Density-matrix bounds for cyclic C₂H₆Si as the C1–C2 bond stretches, (6e, 6o)

The model geometry is C2v, with these bond lengths in Å: C1–C2 1.53; each Si–C 1.88; C1–H1, C1–H2, C2–H3, C2–H4 1.08; Si–H5, Si–H6 1.45. Angles: H5–Si–C1 118°, H1–C1–Si 120°. Dihedrals: C2–Si–C1–H1 107°, H5–Si–C1–C2 about −104°. From there C1–C2 is set to r = 1.4, 1.53, 1.7, 1.8, 2, 2.2 and 2.4 Å, with the other exactly given coordinates fixed. At each point H is the Coulomb Hamiltonian of 6 electrons in the 6 natural orbitals of a ¹A₁ CASSCF/6-31G solution, with 13 inner orbitals (6 a₁, 1 a₂, 2 b₁, 4 b₂) kept full. This finite model is defined by its integrals in double precision, and its lower bounds say nothing about the continuum.

Orbitals at 1.53 Å (C2v labels; main atomic weights):
1 (a₁): σ(Si–H); H5/H6 1s 39%, Si 3s 25%, Si 3p 17%
2 (a₁): σ(C1–C2); C 2p 76%, H5/H6 1s 10%
3 (b₁): σ(Si–H); H5/H6 1s 57%, Si 3p 42%
4 (a₁): σ*(Si–H); H5/H6 1s 47%, Si 3s 35%
5 (b₂): σ*(C1–C2); C 2p 72%, C 2s 25%
6 (b₁): σ*(Si–H); Si 3p 53%, H5/H6 1s 41%

E(r) is H's lowest singlet eigenvalue, in millihartree (mEh) from −368.011 hartree. The correlation energy will mean its depth below the restricted Hartree–Fock solution of H that is reached from Φ, the closed-shell determinant of these orbitals with most weight in that state. How do the lower bounds hold up along this path, and do MP2 or coupled cluster fall below them?

Energy bounds are rounded outwards (lower ones down, upper ones up), and MP2, CCSD and CCSD(T) energies towards E. The bounds' gaps, and the percentages that follow, come from the printed numbers, and are rounded up where marked ≤.

⟨H⟩ is linear in the one- and two-electron density matrices (the moments), so its minimum under conditions that every state obeys is a lower bound, here certified in interval arithmetic. The minimizing moments are called the optimum. With annihilators a, occupations n = a†a and their total N, ⟨B†B⟩ ≥ 0 for any linear combination B of monomials aa (D), a†a† (Q) or a†a (G). For aaa (T1) or a†aa (T2), the three-electron terms cancel in ⟨B†B + BB†⟩ ≥ 0. The moments are spin-invariant, and obey the sum rules ⟨X(N − 6)⟩ = ⟨XS_z⟩ = 0 for X = 1 or a†a.

Full CI gives the trial state Ψ (¹A₁), which is numerically exact, so the gaps below are the lower bounds' own slack.
r | natural occupations | weight of Φ | correlation energy | E ≤
1.4 Å | 1.99 1.98 1.98 0.03 0.02 0.01 | 0.97 | 41.8 | −28.107
1.53 Å | 1.98 1.98 1.98 0.03 0.02 0.02 | 0.97 | 45.0 | −44.979
1.7 Å | 1.98 1.98 1.96 0.04 0.02 0.02 | 0.96 | 50.1 | −41.642
1.8 Å | 1.98 1.98 1.95 0.05 0.02 0.02 | 0.96 | 53.8 | −33.655
2 Å | 1.98 1.98 1.90 0.10 0.02 0.02 | 0.93 | 63.6 | −14.262
2.2 Å | 1.98 1.98 1.82 0.18 0.02 0.02 | 0.89 | 77.8 | 2.682
2.4 Å | 1.98 1.98 1.68 0.32 0.02 0.02 | 0.83 | 97.7 | 13.404

Lower bounds, with each gap as a share of the correlation energy:
r | DQ | DQG | DQG+T1 | DQG+T1+T2
1.4 Å | −44.49 (39%) | −28.442 (0.80%) | −28.126 (0.045%) | −28.108 (≤ 0.0024%)
1.53 Å | −62.54 (39%) | −45.329 (0.78%) | −44.998 (0.042%) | −44.980 (≤ 0.0023%)
1.7 Å | −59.11 (35%) | −42.021 (0.76%) | −41.662 (0.040%) | −41.644 (≤ 0.0040%)
1.8 Å | −50.09 (31%) | −34.056 (0.75%) | −33.676 (0.039%) | −33.656 (≤ 0.0019%)
2 Å | −28.63 (23%) | −14.719 (0.72%) | −14.285 (0.036%) | −14.264 (≤ 0.0032%)
2.2 Å | −10.54 (17%) | 2.151 (0.68%) | 2.653 (0.037%) | 2.680 (≤ 0.0026%)
2.4 Å | 0.70 (13%) | 12.786 (0.63%) | 13.364 (0.041%) | 13.401 (0.0031%)
mean seconds | 0.02 | 0.04 | 0.06 | 0.2

Next is the DQG optimum, uncertified. An eigenvalue is the least value of a condition's mean square over B with coefficients of norm 1 (– if above −10⁻⁵).
r | DQG gap | largest difference from Ψ's occupations | T1 eigenvalue | T2 eigenvalue | gap closed by T1
1.4 Å | 0.335 | 0.0008 | −0.00064 | −0.00096 | 94%
1.53 Å | 0.350 | 0.0007 | −0.00071 | −0.0011 | 95%
1.7 Å | 0.379 | 0.0010 | −0.00082 | −0.0012 | 95%
1.8 Å | 0.401 | 0.0011 | −0.00089 | −0.0013 | 95%
2 Å | 0.457 | 0.0012 | −0.0011 | −0.0016 | 95%
2.2 Å | 0.531 | 0.0014 | −0.0013 | −0.0019 | 95%
2.4 Å | 0.618 | 0.0015 | −0.0017 | −0.0023 | 94%

At 1.53 Å, Ψ has the leading weights |222000⟩ 0.970, |202020⟩ 0.0067, |121101⟩ 0.0064 (digits are occupations of that point's natural orbitals, in order). The DQG optimum violates T2, for example on orbitals 1 [σ(Si–H)], 2 [σ(C1–C2)], 3 [σ(Si–H)] and 5 [σ*(C1–C2)]. Take B₁ = a†₃↑a₅↑a₁↑ and B₂ = a†₃↑a₅↑a₂↑ (braces are anticommutators).
rounded mean of | Ψ | DQG
{B₁†, B₁} = n₁↑(1−n₃↑)n₅↑ + (1−n₁↑)n₃↑(1−n₅↑) = n₃↑ − n₁↑n₃↑ + n₁↑n₅↑ − n₃↑n₅↑ | 0.00651 | 0.00594
{B₂†, B₂} = n₂↑(1−n₃↑)n₅↑ + (1−n₂↑)n₃↑(1−n₅↑) | 0.00193 | 0.00159
{B₁†, B₂} = [(1−n₃↑)n₅↑ − n₃↑(1−n₅↑)]a†₁↑a₂↑ = −(n₃↑ − n₅↑)a†₁↑a₂↑ | −0.00354 | −0.00338
In the last column the cross term's size exceeds the Cauchy–Schwarz limit √(0.00594×0.00159) = 0.00307. For B = B₁ + 2B₂, ⟨B†B + BB†⟩ = 0.00594 + 4×0.00159 − 4×0.00338 = −0.00122, against 0.00007 in Ψ. Alone, this 2×2 block gives E ≥ −45.311, closing 5.1% of the gap.

That optimum also violates T1, for example on orbitals 1 [σ(Si–H)], 2 [σ(C1–C2)], 3 [σ(Si–H)] and 4, 6 [σ*(Si–H)]. Take B₁ = a₆↓a₂↑a₁↑ and B₂ = a₄↓a₃↑a₁↑.
rounded mean of | Ψ | DQG
{B₁†, B₁} = n₁↑n₂↑n₆↓ + (1−n₁↑)(1−n₂↑)(1−n₆↓) = 1 − n₁↑ − n₂↑ − n₆↓ + n₁↑n₂↑ + n₁↑n₆↓ + n₂↑n₆↓ | 0.00477 | 0.00519
{B₂†, B₂} = n₁↑n₃↑n₄↓ + (1−n₁↑)(1−n₃↑)(1−n₄↓) | 0.00129 | 0.00115
{B₁†, B₂} = [n₁↑ + (1−n₁↑)]a†₂↑a†₆↓a₄↓a₃↑ = a†₂↑a†₆↓a₄↓a₃↑ | 0.00245 | 0.00286
In the last column the cross term's size exceeds the Cauchy–Schwarz limit √(0.00519×0.00115) = 0.00244. For B = B₁ − 2B₂, ⟨B†B + BB†⟩ = 0.00519 + 4×0.00115 − 4×0.00286 = −0.00165, against 0.00013 in Ψ. Alone, this 2×2 block gives E ≥ −45.319, closing 2.9% of the gap.

At 2.4 Å, where the DQG gap is largest in mEh, Ψ has the leading weights |222000⟩ 0.826, |220200⟩ 0.155, |112011⟩ 0.0069. The DQG optimum violates T2, for example on orbitals 1, 2 [σ(Si–H)] and 5, 6 [σ*(Si–H)]. Take B₁ = a†₆↓a₅↑a₂↓ and B₂ = a†₅↓a₅↑a₁↓.
rounded mean of | Ψ | DQG
{B₁†, B₁} = n₂↓n₅↑(1−n₆↓) + (1−n₂↓)(1−n₅↑)n₆↓ = n₆↓ + n₂↓n₅↑ − n₂↓n₆↓ − n₅↑n₆↓ | 0.0062 | 0.0068
{B₂†, B₂} = n₁↓n₅↑(1−n₅↓) + (1−n₁↓)(1−n₅↑)n₅↓ | 0.0041 | 0.0023
{B₁†, B₂} = −[n₅↑ + (1−n₅↑)]a†₂↓a†₅↓a₆↓a₁↓ = −a†₂↓a†₅↓a₆↓a₁↓ | −0.0050 | −0.0052
In the last column the cross term's size exceeds the Cauchy–Schwarz limit √(0.0068×0.0023) = 0.0040. For B = B₁ + B₂, ⟨B†B + BB†⟩ = 0.0068 + 0.0023 − 2×0.0052 = −0.0013, against 0.0003 in Ψ. Alone, this 2×2 block gives E ≥ 12.975, closing 31% of the gap.

That optimum also violates T1, for example on orbitals 3 [σ(C1–C2)], 4 [σ*(C1–C2)] and 6 [σ*(Si–H)]. For B = a₆↑a₄↑a₃↑, {B†, B} = n₃↑n₄↑n₆↑ + (1−n₃↑)(1−n₄↑)(1−n₆↑) = 1 − n₃↑ − n₄↑ − n₆↑ + n₃↑n₄↑ + n₃↑n₆↑ + n₄↑n₆↑ has the mean 0.0001 in Ψ, but −0.0009 in that optimum. Alone, this inequality gives E ≥ 12.875, closing 14% of the gap.

MP2, CCSD (iterated from the CISD amplitudes) and CCSD(T) are floating-point values for the same H, on the restricted Hartree–Fock solution that Φ relaxes to.
r | HOMO–LUMO gap (hartree) | MP2 | CCSD | CCSD(T)
1.4 Å | 0.96 | −14.2 | −28.058 | −28.091
1.53 Å | 0.97 | −29.7 | −44.931 | −44.963
1.7 Å | 0.93 | −23.7 | −41.594 | −41.626
1.8 Å | 0.81 | −13.7 | −33.605 | −33.639
2 Å | 0.63 | 11.4 | −14.201 | −14.242
2.2 Å | 0.49 | 37.0 | 2.771 | 2.710
2.4 Å | 0.40 | 60.1 | 13.556 | 13.445
All the values shown lie above the upper bounds, and so above E.

One point's lower bound and another's upper bound enclose E(2.4 Å) − E(1.53 Å), which the trial energies put at 58.383.
conditions | at least | at most | width over that
DQG | 12.786 − (−44.979) = 57.765 | 13.404 − (−45.329) = 58.733 | 1.7%
DQG+T1 | 13.364 − (−44.979) = 58.343 | 13.404 − (−44.998) = 58.402 | 0.10%
DQG+T1+T2 | 13.401 − (−44.979) = 58.38 | 13.404 − (−44.980) = 58.384 | 0.0069%
DQG proves that 1.53 Å is the lowest of these points in this orbital space, whereas DQ cannot rule out 1.7 Å or 1.8 Å.